37 particles with the Coulomb repulsion 1/r in a periodic 2D cell

37 identical classical particles lie in a periodic cell of area 37, which is a 1 : 3 rectangle. They and their images interact by v(r) = 1/r, in a uniform neutralizing background. Enclose e₀, the least value of the energy per particle e.

Bounds, including those on the frustration, are rounded outwards (lower ones down, upper ones up) after allowing for numerical error, which can move even a round value. Gaps come from the printed bounds.

The edges are 3.512, 10.536, and the wave exp(2πik·x) with indices (n₁ n₂) has k² = q/111, where q = 9n₁² + n₂². Take Ewald's split v = s + w with s = erfc(√π r)/r, and let a hat denote the Fourier transform. Then e = b + ½ Σ s(r) + ½ Σ m ŵ(k). The first sum is over a particle's partners and images, averaged over particles, and the second over k ≠ 0, with m = |Σ exp(2πik·x)|²/1369. The constant is b = [−ŝ(0) − w(0)]/2 = −2. Both sums are nonnegative, so e₀ ≥ −2.0001.

A Bravais lattice fits if its reciprocal basis has integer indices with determinant ±37. The best found are:
basis | q | first three r (partners) | ½ Σ s | ½ Σ m ŵ | e, at most
(1 10) (3 −7) | 109, 130 | 0.991 (2), 1.082 (2), 1.174 (2) | 0.0221 | 0.0221 | −1.9558
(3 5) (2 −9) | 106, 117 | 0.977 (2), 1.027 (2), 1.359 (2) | 0.0251 | 0.0251 | −1.9498
(3 −4) (1 11) | 97, 130 | 0.935 (2), 1.082 (2), 1.319 (2) | 0.02742 | 0.02742 | −1.9451
(1 9) (4 −1) | 90, 145 | 0.9 (2), 1.143 (2), 1.277 (2) | 0.03142 | 0.03142 | −1.9371
None of 304 numerical descents beats the first.

Following Delsarte and Yudin, move a function g(x) = Σ g_k cos(2πk·x)/37 from the first sum to the second. Both stay nonnegative if g lies below s summed over images and g_k ≥ −ŵ(k), and the bound rises by [g₀ − g(0)]/2. Linear programs find g, and Taylor bounds on boxes prove the inequality. Gaps are relative to the 0.0442 between b and the upper bound. Unused waves have g_k = 0, so their ½ Σ m ŵ is dropped, which is listed for the best trial on the same scale. The relaxed (dual) optimum can give an unused wave an impossible m ≤ −0.002, and the first with k² < 5.5 is named.
q up to | waves | lower bound | gap | dropped | violated | seconds
37 | 40 | −1.9957 | 90% | 50% | m(2 2) = −0.48 | 0.1
73 | 76 | −1.9829 | 61% | 50% | m(0 9) = −0.082 | 0.2
121 | 128 | −1.9773 | 49% | 20% | m(2 11) = −0.053 | 0.6
244 | 260 | −1.9600 | 9.5% | under 0.1% | m(3 13) = −0.32 | 0.8
373 | 402 | −1.9591 | 7.5% | under 0.1% | m(6 8) = −0.17 | 1.4
549 | 576 | −1.9591 | 7.5% | under 0.1% | m(7 11) = −0.028 | 2.0
So −1.9591 ≤ e₀ ≤ −1.9558.

Some waves of the best certificate, with m averaged over those related by symmetry (uncertified; 0 means zero within the solvers' tolerance):
indices | number | q | k | ŵ | ŵ + g_k | m, relaxed | m, trial
(0 1) | 2 | 1 | 0.095 | 8.55 | 8.58 | 0 | 0
(0 2) | 2 | 4 | 0.190 | 3.34 | 3.36 | 0 | 0
(0 3) | 2 | 9 | 0.285 | 1.67 | 1.68 | 0 | 0
(3 4) | 4 | 97 | 0.935 | 0.0205 | 0.0023 | 0 | 0
(0 10) | 2 | 100 | 0.949 | 0.0183 | 0.0043 | 0 | 0
(2 8) | 4 | 100 | 0.949 | 0.0183 | 0.0027 | 0 | 0
(3 5) | 4 | 106 | 0.977 | 0.0146 | 0.00060 | 0 | 0
(1 10) | 4 | 109 | 0.991 | 0.0131 | 0.00081 | 0 | 0.50
(2 9) | 4 | 117 | 1.027 | 0.00981 | 0 | 0.32 | 0
(3 6) | 4 | 117 | 1.027 | 0.00981 | 0 | 0.35 | 0
(0 11) | 2 | 121 | 1.044 | 0.00849 | 0 | 0.020 | 0
(1 11) | 4 | 130 | 1.082 | 0.00617 | 0 | 0.096 | 0
(3 7) | 4 | 130 | 1.082 | 0.00617 | 0 | 0.032 | 0.50
(2 10) | 4 | 136 | 1.107 | 0.00499 | 0 | 0.18 | 0
(0 12) | 2 | 144 | 1.139 | 0.00378 | 0 | 0.34 | 0
(4 0) | 2 | 144 | 1.139 | 0.00378 | 0 | 0.33 | 0
(3 8) | 4 | 145 | 1.143 | 0.00365 | 0.00031 | 0 | 0
(4 1) | 4 | 145 | 1.143 | 0.00365 | 0 | 0.12 | 0
(4 2) | 4 | 148 | 1.155 | 0.00329 | 7.7×10⁻⁶ | 0 | 0
(1 12) | 4 | 153 | 1.174 | 0.00277 | 0.0011 | 0 | 0
Over all waves, and from unrounded values, the trial's ½ Σ (ŵ + g_k) m is 34% of the gap, with 25% from (1 10), and its pairs' s − g is the rest.

The infinite triangular crystal has e = −1.96052. This cell provably frustrates it, by between 0.0014 and 0.0048 per particle.